Finite-size gap criteria for the q-deformed AKLT chain at q = 4/3

On an infinite chain with the spin-1 states |+⟩, |0⟩, |−⟩, Ω has amplitudes ⋯A(s₁)A(s₂)⋯, where
A(+) = [[0,25], [0,0]]
A(0) = [[9,0], [0,−16]]
A(−) = [[0,0], [−12,0]]
In H = Σhᵢ, each h projects 2 adjacent sites on the kernel of their density matrix in Ω. Bound the bulk gap Δ.

All bounds are rounded outwards (lower ones down, upper ones up). The percentage width comes from the printed bounds, as does the percentage after “at least”, which is rounded down.

The entries of A(s₁)A(s₂) give the 2-site states that occur in Ω:
(1,1): −300|+−⟩ + 81|00⟩
(1,2): −400|+0⟩ + 225|0+⟩
(2,1): 192|0−⟩ − 108|−0⟩
(2,2): 256|00⟩ − 300|−+⟩
They span 4 of 9 dimensions. Products of length 2 span all 2×2 matrices and 3 sites have exactly 4 zero-energy states. So on any longer stretch those differ only by their end indices, and Ω is the infinite chain's only one. The range of h is the orthogonal complement, spanned by these vectors:
|++⟩
|−−⟩
9|+0⟩ + 16|0+⟩
81|+−⟩ + 300|00⟩ + 256|−+⟩
9|0−⟩ + 16|−0⟩

H² is H plus anticommutators, and only those of overlapping terms can be negative. Projectors obey {h₁,h₂} ≥ −c(h₁ + h₂), where c² is the largest eigenvalue x < 1 of h₁h₂. Its distinct blocks with such an x above 0:
On the 3 states connected to |++0⟩ h₁ and h₂ have ranks 2 and 2; (113569x − 20736)(x − 1) = 0; x = 20736/113569
On the 6 states connected to |++−⟩ h₁ and h₂ have ranks 3 and 3; x = 20736/113569
On the 7 states connected to |+0−⟩ h₁ and h₂ have ranks 3 and 3; x = 20736/113569
So c ≤ 144/337: H² ≥ (1 − 2c)H gives Δ ≥ 49/337.

Finite-size criteria. Let εₘ be the least nonzero level of m consecutive terms. Here ε₆ ≥ 0.4492, so for weights wⱼ the translates of (Σwⱼhⱼ)² sum to at least ε₆(Σwⱼ)²H/6, by Cauchy–Schwarz. That sum counts the products of terms n apart with weight qₙ = Σwⱼwⱼ₊ₙ. Compared with q₁H², it lacks only products of commuting terms, which are ≥ 0, and h² = h bounds its excess.
Knabe's flat weights: w = (1, 1, 1, 1, 1, 1), q = (6, 5, 4, 3, 2, 1), so 5H² + H ≥ (6²/6)·0.4492H, and Δ ≥ 0.339.
Gosset and Mozgunov's j(m + 1 − j): w = (3, 5, 6, 6, 5, 3), q = (140, 126, 96, 61, 30, 9), so 126H² + 14H ≥ (28²/6)·0.4492H, and Δ ≥ 0.354.

The transfer map E(X) = ΣA(s)XA(s)ᵀ is [[81,625], [144,256]] on X₁₁,X₂₂ and −144 on X₁₂ (likewise transposed). From (x + 144)³(x − 481) = 0 its top eigenvalue is λ = 481, with left eigenvector L = diag(9, 25) and right R = diag(25, 16). The next in modulus is −144, so the correlation length is 0.829.

One site has density matrix [[144,0,0], [0,193,0], [0,0,144]]/481. A single mode Σₓe^(ikx)(Oₓ − ⟨O⟩)Ω is orthogonal to Ω, so Δ is at most its energy f/S, where f and S are the Fourier sums over all x of ⟨O₀†HOₓ⟩ and of the connected Cₓ = ⟨O₀†Oₓ⟩. Cₓ and S come from unrounded values. Leaving out each O that repeats a bound:
O | ⟨O⟩ | C₀, C₁, C₂ | f | k | S | Δ ≤
Sᶻ | 0 | 288/481, −0.389, 0.116 | 0.366 − 0.366 cos k | π | 576/337 | 0.429
|+⟩⟨+| | 144/481 | 0.210, −0.0896, 0.0268 | 0.183 − 0.0766 cos k | π | 0.466 | 0.558
|+⟩⟨0| | 0 | 193/481, −0.0896, 0.0268 | 0.428 − 0.0385 cos k | π | 0.657 | 0.711
|+⟩⟨−| | 0 | 144/481, 0, 0 | 0.522 − 0.0766 cos k | 0 | 144/481 | 1.49
|0⟩⟨+| | 0 | 144/481, −0.0896, 0.0268 | 0.339 − 0.0995 cos k | π | 0.555 | 0.791
|0⟩⟨0| | 193/481 | 0.240, 0.0305, −0.00913 | 0.366 + 0.0595 cos k | π/2 | 0.257 | 1.43
Optimizing a plane wave of one tensor B that replaces the A's on 1, 2, 3, 4, 5 sites (8, 24, 72, 216, 648 parameters, 2 s) gives Δ ≤ 0.429, 0.41266, 0.41245, 0.41244, 0.41244 at k = π.

The lower bounds from each length follow. A semidefinite program also finds a γ for which H² − γH splits into positive m-term pieces and positive distant products, so Δ ≥ γ.
m | largest matrix | εₘ ≥ | Knabe | Gosset–Mozgunov | unknowns in the program | γ | seconds
2 | 7 | 0.5727 | 0.1454 | 0.1454 | 5 | 0.1454 | 0.03
3 | 19 | 0.5113 | 0.266 | 0.293 | 59 | 0.377 | 0.04
4 | 51 | 0.4778 | 0.303 | 0.330 | 525 | 0.41147 | 0.2
5 | 141 | 0.4609 | 0.326 | 0.347 | 4407 | 0.41229 | 16
6 | 393 | 0.4492 | 0.339 | 0.354 | – | not run | 0.4

So 0.41229 ≤ Δ ≤ 0.41244, a width of 0.036% of the upper bound. The level ε₆ exceeds Δ by at least 8.9%.

Multiplying A(0) by t and rebuilding h gives these brackets, from γ on 4 terms and B on 4 sites:
t | correlation length | Δ
1/3 | 8.01 | 0.00557 to 0.00598
1/2 | 3.55 | 0.0304 to 0.0318
1 | 0.829 | 0.411 to 0.413
2 | 1.47 | 0.185 to 0.190
3 | 1.67 | 0.153 to 0.156